Covering a molecule with small reduced density matrices: 6 electrons in 6 orbitals of the cation C=[NH+]C

The cation C₂H₆N⁺ (SMILES C=[NH+]C, with its heavy atoms numbered from the left). Bond lengths in Å: C1–N 1.26; N–C3 1.43; N–H6 1.03. We keep 6 electrons in 6 atom-centred combinations of RHF/6-31G* orbitals, and freeze the other 18. They are 1 = sp(N→C3), 2 = sp(C3→N), 3 = sp(N→H6), 4 = s(H6), 5 = p(C1), 6 = p(N).

H = Σ h_pq E_pq + ½ Σ (pq|rs)(E_pq E_rs − δ_qr E_ps), where E_pq = a_p†a_q + b_p†b_q, and a and b annihilate up and down electrons. Our bounds are for this finite model, defined by these rounded integrals, with h_pq = h_qp, (pq|rs) = (qp|rs) = (rs|pq) and all others zero. Repulsion integrals under 2 were replaced by their mean field. All energies are in millihartree.
h11 = −3855, h22 = −2520, h33 = −3880, h44 = −2554, h55 = −2156, h66 = −3546, h12 = −500, h13 = −139, h14 = −95, h23 = −93, h24 = −45, h34 = −406, h56 = −119
(11|11) = 963, (11|22) = 529, (11|33) = 744, (11|44) = 393, (11|55) = 335, (11|66) = 718, (22|22) = 770, (22|33) = 390, (22|44) = 268, (22|55) = 238, (22|66) = 398, (33|33) = 953, (33|44) = 530, (33|55) = 338, (33|66) = 718, (44|44) = 801, (44|55) = 243, (44|66) = 405, (55|55) = 614, (55|66) = 359, (66|66) = 731
(12|12) = 17, (13|13) = 67, (14|14) = 7, (15|15) = 2, (16|16) = 75, (23|23) = 5, (26|26) = 4, (34|34) = 18, (35|35) = 2, (36|36) = 71, (46|46) = 5, (56|56) = 6
(11|12) = 16, (11|13) = 20, (11|14) = 31, (11|23) = 7, (11|24) = −5, (11|34) = −28, (11|56) = −20, (22|12) = 24, (22|13) = 14, (22|14) = 16, (22|23) = −20, (22|24) = −10, (22|34) = −5, (22|56) = −4, (33|12) = −11, (33|13) = 30, (33|14) = 10, (33|23) = 27, (33|24) = −4, (33|56) = −19, (44|13) = 20, (44|14) = −22, (44|23) = 16, (44|24) = −3, (44|34) = 35, (44|56) = −3, (55|13) = −26, (55|14) = 8, (55|23) = 5, (55|34) = −3, (55|56) = −5, (66|12) = −2, (66|13) = 6, (66|14) = 18, (66|23) = 16, (66|24) = −3, (66|34) = −16, (66|56) = −12
(12|13) = 4, (12|23) = −3, (12|34) = 2, (13|14) = −8, (13|23) = −4, (13|34) = 6, (13|56) = −6, (14|34) = −4, (15|16) = −7, (15|36) = −5, (16|25) = 3, (16|26) = 4, (16|35) = −6, (16|36) = 32, (16|46) = 4, (26|36) = 4, (34|56) = 2, (35|36) = −7, (36|46) = 2

We want to raise a lower bound on the energy E of the lowest singlet by treating small clusters of orbitals exactly. Which clusters should they be, and how much does it matter that they agree where they overlap? The variational 2-RDM (two-electron reduced density matrix) lower bound, or bootstrap, is a semidefinite program. Its unknowns are the one- and two-body moments (expectation values), and it minimizes ⟨H⟩ under conditions that the true state meets. The moments that it finds, the minimizer, need not be those of any state. They can be taken real, and averaged over spin rotations and the changes of orbitals' signs that leave H unchanged. We start with the sum rules ⟨N⟩ = 6, ⟨E_pq N⟩ = 6⟨E_pq⟩ and ⟨S²⟩ = 0, and with ⟨O†O⟩ ≥ 0 for every O that removes two electrons (the P condition), adds two (Q) or moves one (G). At each step we try several further conditions, and keep the cheapest that gains at least nine tenths as much as the best.

For orbital 1, say, α1 = a1†a1, β1 = b1†b1, α1′ = 1 − α1, n1 = E11, q1 = n1 − 1, S1 is its spin, and s1 projects on single occupation. A configuration lists the number of electrons in each orbital. The upper bound comes from a trial state, here the lowest singlet eigenvector, at −13944.370. Its main configurations, with their weights rounded down, are 111111 15.8%, 112011 12.9%, 201111 12.0%, 111102 10.9%, 202011 8.1%, 112002 7.1%. Numbers are computed in floating point unless they are called proved. Proved bounds are rounded outwards. Unproved energies and gains can be off by 1 in their last digit, as we round them so that they add up. Working uses the printed numbers, an expectation value given without working uses the unrounded moments, and a 0 may be a small number rounded.

Step 1. P, Q and G give −13948.662, which leaves a gap of 4.292. We show a few of the moments, rounded, in units of 10⁻⁴. We mostly pick ones that differ a lot from the trial state's, or that a test below depends on.
moment | meaning | trial state | minimizer
s4 | s(H6) singly occupied | 5294 | 5349
S1·S6 | spin correlation of sp(N→C3) and p(N) | 127 | 163
S2·S5 | spin correlation of sp(C3→N) and p(C1) | 127 | 160
S3·S4 | spin correlation of sp(N→H6) and s(H6) | −3958 | −4010
S5·S6 | spin correlation of p(C1) and p(N) | −4389 | −4438
E31 | an electron from sp(N→C3) to sp(N→H6) | −14 | −16
E62E46 | electrons from sp(C3→N) to p(N) and from p(N) to s(H6) | 49 | 205
Against the trial state, the minimizer changes the terms of H that move no electrons by −5.18. Among the others, it saves most on moving an electron from sp(N→C3) to sp(N→H6) (−0.80), then a pair from sp(N→H6) to p(N) (−0.31), then two electrons from sp(N→C3) and sp(N→H6) to p(C1) and p(N) (−0.30).

Erdahl's T1 condition is ⟨O†O + OO†⟩ ≥ 0 for any sum O of products of three annihilators. The three-body terms cancel. T2 is like T1, but for products of a creator followed by two annihilators. The negative eigenvalues of the whole T1 matrix, over spin orbitals, add up to −834 in those units, with most weight on products of the orbitals 346 (6%), 126 (6%), 345 (5%) and 124 (5%). Those of T2 add up to −3596, led by 6†56 (3%), 5†56 (3%), 5†34 (3%) and 6†34 (3%).

To find the numbered tests, we scan thousands of simple inequalities at the minimizer, and pick a few that it breaks, favouring short ones with a large estimated gain.

(1) This tests the amplitude for moving an electron from sp(C3→N) to s(H6) with the T2 operators u = b4†a5a6, v = b2†a5a6 and w = b5†a4a6, writing (u,v) for ⟨u†v + vu†⟩.
(u,u) = ⟨β4′α5α6 + β4α5′α6′⟩ = ⟨¼ − ¼ q4q5 − ¼ q4q6 + ¼ q5q6 + ⅓ S4·S5 + ⅓ S4·S6 + ⅓ S5·S6⟩ = 2500 − ¼(651) − ¼(−653) + ¼(−4066) + ⅓(163) + ⅓(−168) + ⅓(−4438) = 3
(v,v) = ⟨β2′α5α6 + β2α5′α6′⟩ = ⟨¼ − ¼ q2q5 − ¼ q2q6 + ¼ q5q6 + ⅓ S2·S5 + ⅓ S2·S6 + ⅓ S5·S6⟩ = 2500 − ¼(501) − ¼(−501) + ¼(−4066) + ⅓(160) + ⅓(−167) + ⅓(−4438) ≈ 1.8
(w,w) = ⟨α4β5′α6 + α4′β5α6′⟩ = ⟨¼ − ¼ q4q5 + ¼ q4q6 − ¼ q5q6 + ⅓ S4·S5 + ⅓ S4·S6 + ⅓ S5·S6⟩ = 2500 − ¼(651) + ¼(−653) − ¼(−4066) + ⅓(163) + ⅓(−168) + ⅓(−4438) = 1709.5
(u,v) = ⟨b4†b2 − b4†b2α5 − b4†b2α6⟩ = ⟨−⅙ E42 − ⅓ E42q5 − ⅓ E42q6 − ⅙ E52E45 − ⅙ E62E46⟩ = −⅙(18) − ⅓(−42) − ⅓(49) − ⅙(−193) − ⅙(205) ≈ −7.3
(u,w) = ⟨−a5†b5†b4a4⟩ = ⟨−½ E54²⟩ = −½(−97) = 48.5
(v,w) = ⟨−a5†b5†b2a4⟩ = ⟨−½ E52E54⟩ = −½(−27) = 13.5
For O = 20u + 19v − w, (O,O) = 400(3) + 361(1.8) + 1709.5 + 760(−7.3) − 40(48.5) − 38(13.5) ≈ −4442, which is impossible. The trial state gives 3049.

(2) This tests the amplitude for moving an electron from sp(C3→N) to s(H6) with the T1 operators u = b2a3a4 and v = a3a4b4.
(u,u) = ⟨β2α3α4 + β2′α3′α4′⟩ = ⟨¼ + ¼ q2q3 + ¼ q2q4 + ¼ q3q4 − ⅓ S2·S3 − ⅓ S2·S4 + ⅓ S3·S4⟩ = 0
(v,v) = ⟨α3α4β4 + α3′α4′β4′⟩ = ⟨½ − ½ s4 + ½ q3q4⟩ = 1
(u,v) = ⟨−b4†b2 + b4†b2α3 + b4†b2α4⟩ = ⟨−⅙ E42 + ½ E42n4 + ⅓ E42q3 + ⅙ E32E43⟩ = −4
For O = u + v, (O,O) = 0 + 1 + 2(−4) = −7, which is impossible. The trial state gives 8.9.

We can ask that a few orbitals have a positive reduced density matrix, with only the electron numbers and spins that the other orbitals can complete. Its higher moments are new unknowns, shared with any other condition on those orbitals.
A condition's cost is its number of Lagrange multipliers: one for an equation or inequality, and r(r + 1)/2 for each spin block with r rows, which makes 2034 for P, Q and G. Its least eigenvalue is that of its matrix at the current minimizer, in the moments' units, with a row for each distinct product of operators. Its gain is the rise in the bound when we add it and solve again. A density matrix has a row for each allowed state. Higher moments are chosen to make the least eigenvalue as large as possible, even where kept conditions share them.
We rank the small sets of orbitals by an estimate of their gain, and try the leading ones and a few others. Once we have kept two sets of four orbitals, we rank only sets of three, and try a set of four only if a test points to it or it was a runner-up in the last step.
condition | cost | least eigenvalue | gain
density matrix of {1,2,3} | 105 | −0.77 | 0.480
density matrix of {2,3,4} | 105 | −0.80 | 0.429
density matrix of {3,4,5} | 105 | −0.67 | 0.510
density matrix of {3,4,6} | 105 | −0.87 | 0.492
density matrix of {1,2,5,6} | 860 | −0.47 | 0.694
density matrix of {2,4,5,6} | 860 | −0.60 | 1.574
density matrix of {3,4,5,6} | 860 | −0.59 | 0.822
We keep the density matrix of {2,4,5,6}, and the gap falls to 2.718.

T2′ extends T2 by letting each of its two squares add its own single annihilators, on any of the same orbitals, to O. Braces limit O to some orbitals. Doublet or quartet limits O to that spin. An independent density matrix keeps its higher moments to itself, which matters only if it has two or more orbitals in common with another. Three-positivity is ⟨O†O⟩ ≥ 0 for every O with terms of degree one and three, with the three-body moments as new unknowns.
How much of that density matrix was needed? Each of these follows from it, and is tried in its place.
condition | cost | least eigenvalue | gain | part of its gain
T1 on {2,4,5,6} | 220 | −9.8 | 0.349 | 22%
quartet T2 on {2,4,5,6} | 300 | −14 | 0.361 | 23%
density matrices of {2,4,5}, {2,4,6}, {2,5,6} and {4,5,6} | 420 | −0.51 | 0.177 | 11%
independent density matrices of {2,4,5}, {2,4,6}, {2,5,6} and {4,5,6} | 420 | – | 0.177 | 11%
T2′ on {2,4,5,6} | 2928 | −25 | 1.070 | 68%
T1 on {2,4,5,6} plus T2′ on {2,4,5,6} | 3148 | – | 1.070 | 68%
three-positivity on {2,4,5,6} | 5732 | −29 | 1.401 | 89%

Step 2.
moment | meaning | trial state | minimizer
S1·S2 | spin correlation of sp(N→C3) and sp(C3→N) | −3998 | −4034
S1·S5 | spin correlation of sp(N→C3) and p(C1) | −135 | −173
S2·S6 | spin correlation of sp(C3→N) and p(N) | −135 | −175
E31 | an electron from sp(N→C3) to sp(N→H6) | −14 | −25
E31E41 | electrons from sp(N→C3) to sp(N→H6) and from sp(N→C3) to s(H6) | 28 | 71

(3) This tests the amplitude for moving a pair from sp(N→C3) to sp(C3→N) with the T2 operators u = a4†a1a2, v = b1†a2b3 and w = b2†a1b3.
(u,u) = ⟨α1α2α4′ + α1′α2′α4⟩ = ⟨¼ + ¼ q1q2 − ¼ q1q4 − ¼ q2q4 + ⅓ S1·S2 − ⅓ S1·S4 − ⅓ S2·S4⟩ = −0.3, which is already impossible
(v,v) = ⟨β1′α2β3 + β1α2′β3′⟩ = ⟨¼ − ¼ q1q2 − ¼ q1q3 + ¼ q2q3 + ⅓ S1·S2 − ⅓ S1·S3 − ⅓ S2·S3⟩ = 2046
(w,w) = ⟨α1β2′β3 + α1′β2β3′⟩ = ⟨¼ − ¼ q1q2 + ¼ q1q3 − ¼ q2q3 + ⅓ S1·S2 − ⅓ S1·S3 − ⅓ S2·S3⟩ = 2564.7
(u,v) = ⟨−a4†b3†b1a1⟩ = ⟨−½ E31E41⟩ = −35.5
(u,w) = ⟨a4†b3†b2a2⟩ = ⟨½ E32E42⟩ = −8.6
(v,w) = ⟨−a2†b2†b1a1⟩ = ⟨−½ E21²⟩ = −1894.9
For O = 20u + v + w, (O,O) = 400(−0.3) + 2046 + 2564.7 + 40(−35.5) + 40(−8.6) + 2(−1894.9) ≈ −1063, which is impossible. The trial state gives 3075.

(4) An odd number of electrons in sp(N→C3), sp(C3→N) and p(C1) leaves a net spin. With Y = q1 + q2 + q5 and T = S1 + S2 + S5, Y + 2Tz is odd, so its square is at least 1, and averaging over rotations gives 3Y² + 4T² ≥ 3.
⟨Y²⟩ = ⟨3 − s1 − s2 − s5 + 2 q1q2 + 2 q1q5 + 2 q2q5⟩ = 30000 − 5388 − 5388 − 5893 + 2(−4608) + 2(−511) + 2(502) = 4097
⟨T²⟩ = ⟨¾ s1 + ¾ s2 + ¾ s5 + 2 S1·S2 + 2 S1·S5 + 2 S2·S5⟩ = ¾(5388) + ¾(5388) + ¾(5893) + 2(−4034) + 2(−173) + 2(159) ≈ 4406
⟨3Y² + 4T² − 3⟩ = 3(4097) + 4(4406) − 30000 = −85, which is impossible. The trial state gives 59.

condition | cost | least eigenvalue | gain if independent | gain
density matrix of {1,2,3} | 105 | −0.75 | – | 0.401
density matrix of {1,2,4} | 105 | −0.80 | 0.448 | 0.521
density matrix of {1,2,5} | 105 | −0.24 | 0.114 | 0.116
density matrix of {1,3,4} | 105 | −0.70 | – | 0.392
density matrix of {2,3,4} | 105 | −0.79 | 0.403 | 0.461
density matrix of {3,4,5} | 105 | −0.28 | 0.133 | 0.137
density matrix of {3,4,6} | 105 | −0.28 | 0.135 | 0.147
density matrix of {1,2,3,4} | 860 | −0.69 | 1.809 | 1.872
density matrix of {1,2,4,6} | 860 | −0.32 | 1.049 | 1.158
We keep the density matrix of {1,2,3,4}, and the gap falls to 0.846.

Step 3.
moment | meaning | trial state | minimizer
q3q5 | excess electrons in sp(N→H6) times excess electrons in p(C1) | −672 | −656
q3q6 | excess electrons in sp(N→H6) times excess electrons in p(N) | 670 | 652
S1·S2 | spin correlation of sp(N→C3) and sp(C3→N) | −3998 | −4008
E31 | an electron from sp(N→C3) to sp(N→H6) | −14 | −9
E61² | a pair from sp(N→C3) to p(N) | −48 | −71

The negative eigenvalues of T1 add up to −285, led by 125 (9%), 126 (8%), 346 (8%) and 256 (7%). Those of T2 add up to −1081, led by 6†15 (4%), 6†56 (4%), 5†56 (4%) and 6†12 (4%).

condition | cost | least eigenvalue | gain if independent | gain
density matrix of {1,2,5} | 105 | 0.07 | 0.000 | 0.000
density matrix of {1,2,6} | 105 | −0.08 | 0.000 | 0.010
density matrix of {1,5,6} | 105 | −0.10 | 0.000 | 0.001
density matrix of {1,2,4,6} | 860 | −0.08 | 0.059 | 0.219
The last addition has cut the gain of the density matrix of {1,2,5} from 0.116 to 0.000. We keep the density matrix of {1,2,4,6}, and the gap falls to 0.627.

In one more step we solve with 5 conditions, but the one that we would keep narrows the gap by only 4%. We stop without it.

These three additions cost 2580. Leaving out each addition in turn would lose 1.344, 0.933 and 0.219. For comparison, P, Q and G would leave 2.647 with the density matrices of all triples at a cost of 2100, or 0.824 with all of T1 at a cost of 2695, or 0.094 with all of T2′ at a cost of 30201.

For the conditions that we kept, the Lagrange multipliers write H as a constant plus terms with nonnegative expectation values (a sum-of-squares certificate, too long to print). Rounding them and the trial state, checking in exact arithmetic and rounding the result outwards proves −13944.998 ≤ E ≤ −13944.370.
Evaluating the certificate in the trial state shows where the remaining gap is, rounded so as to add up: 0.089 in P, 0.081 in Q, 0.362 in G, 0.033 in the density matrix of {2,4,5,6}, 0.044 in the density matrix of {1,2,3,4} and 0.018 in the density matrix of {1,2,4,6}.